Ground state of 7 particles with the Coulomb repulsion 1/r on a sphere under gravity

7 identical classical particles lie on the sphere ρ² + z² = 1, each with the energy U = 10(1 + z) (ρ is the distance from the z axis). Each of the 21 pairs adds v = 1/r, with r the straight-line distance. Enclose the lowest energy E₀ over all configurations.

Bounds, including the cost of any other n, are rounded outwards (lower ones down, upper ones up). Gaps come from the printed bounds.

The tangent in r² at r = 1.53 gives v ≥ 0.98039 − 0.13961r² (rounded outwards). All points lie in a ball of squared radius 1, so Σ_pairs r² ≤ 49, while U ≥ 0, and E₀ ≥ 13.7.

The best of 600 numerical descents (point group C6v), with its particles grouped by place on the meridian, and with distances and energies from the unrounded positions:
particles | ρ | z | azimuths φ (°) | nearest r | ΣU | Σv within
6 | 0.612 | −0.791 | 0 60 120 180 240 300 | 0.612 | 12.5495 | 17.9146
1 | 0 | −1 | – | 0.647 | 0 | 0
Pairs between rows add 9.2768. The total, verified and rounded up, gives E₀ ≤ 39.741.

Let K(x, x′) = Σ_m K_m(s, s′) cos m(φ − φ′), s being the place on the meridian. If each K_m is a positive semidefinite form in a few functions of s, then Σ_ij K, with i = j included, is a sum of squares. Subtracting it and sharing the one-body terms among the pairs gives E₀ ≥ 21 min [v − 2K(x, x′) + W(x) + W(x′)] with W = [U − K(x, x)]/6. With functions adapted to the trial configuration above, a semidefinite program picks K at sampled positions, and the minimum is then bounded rigorously on small cells that cover all positions. Its dual, the relaxed optimum, is a pair distribution that no configuration need have. The table gives its (uncertified) particle count and mean z in zones cut midway between the rows above, omitting zones with under 0.01 and merging neighbours whose means nearly coincide. Gaps are relative to 7a|v′(a)| = 11.4, with a = 0.612 the median nearest distance.
functions for m = 0, 1, … | relaxed optimum | lower bound | gap | seconds
3 1 | 7 at −0.84 | 36.53 | 28% | 5.8
4 2 1 | 6.45 at −0.82, 0.55 at −1 | 38.55 | 10% | 7.8
6 4 3 1 | 5.99 at −0.79, 1.01 at −0.98 | 39.561 | 1.6% | 9.3
8 6 4 4 2 1 | 6 at −0.79, 1 at −1 | 39.726 | 0.13% | 11

A harmonic costs nothing on a thin ring where its own sum vanishes. On the trial's largest row, the unrounded angles give Σ_ij cos m(φ − φ′) = 0 for m = 1 to 5. Most of the best kernel's gap of 0.015 is lost in passing from sampled positions to whole cells.

The number n of particles with z > cos(29π/32) ≈ −0.957 is 6 in the trial and 6 in the best kernel's relaxed optimum. Once n is fixed, pairs with two, one or no particles there can have separate minima. For n = 6 a new kernel gives 15 × 1.89315 + 6 × 1.888417 ≥ 39.727. One more kernel is made for n = 0 to 5 together and one for n = 7 (22 s in all), and each n takes the best bound from any kernel, the earlier ones included:
n | E, at least
0 to 3 | 40.439
4 | 40.198
5 | 39.932
6 | 39.727
7 | 39.888
Every ground state thus has n = 6, and any other n costs at least 0.14 more. In all, 39.727 ≤ E₀ ≤ 39.741, a gap of 0.12% against the tangent's 228%.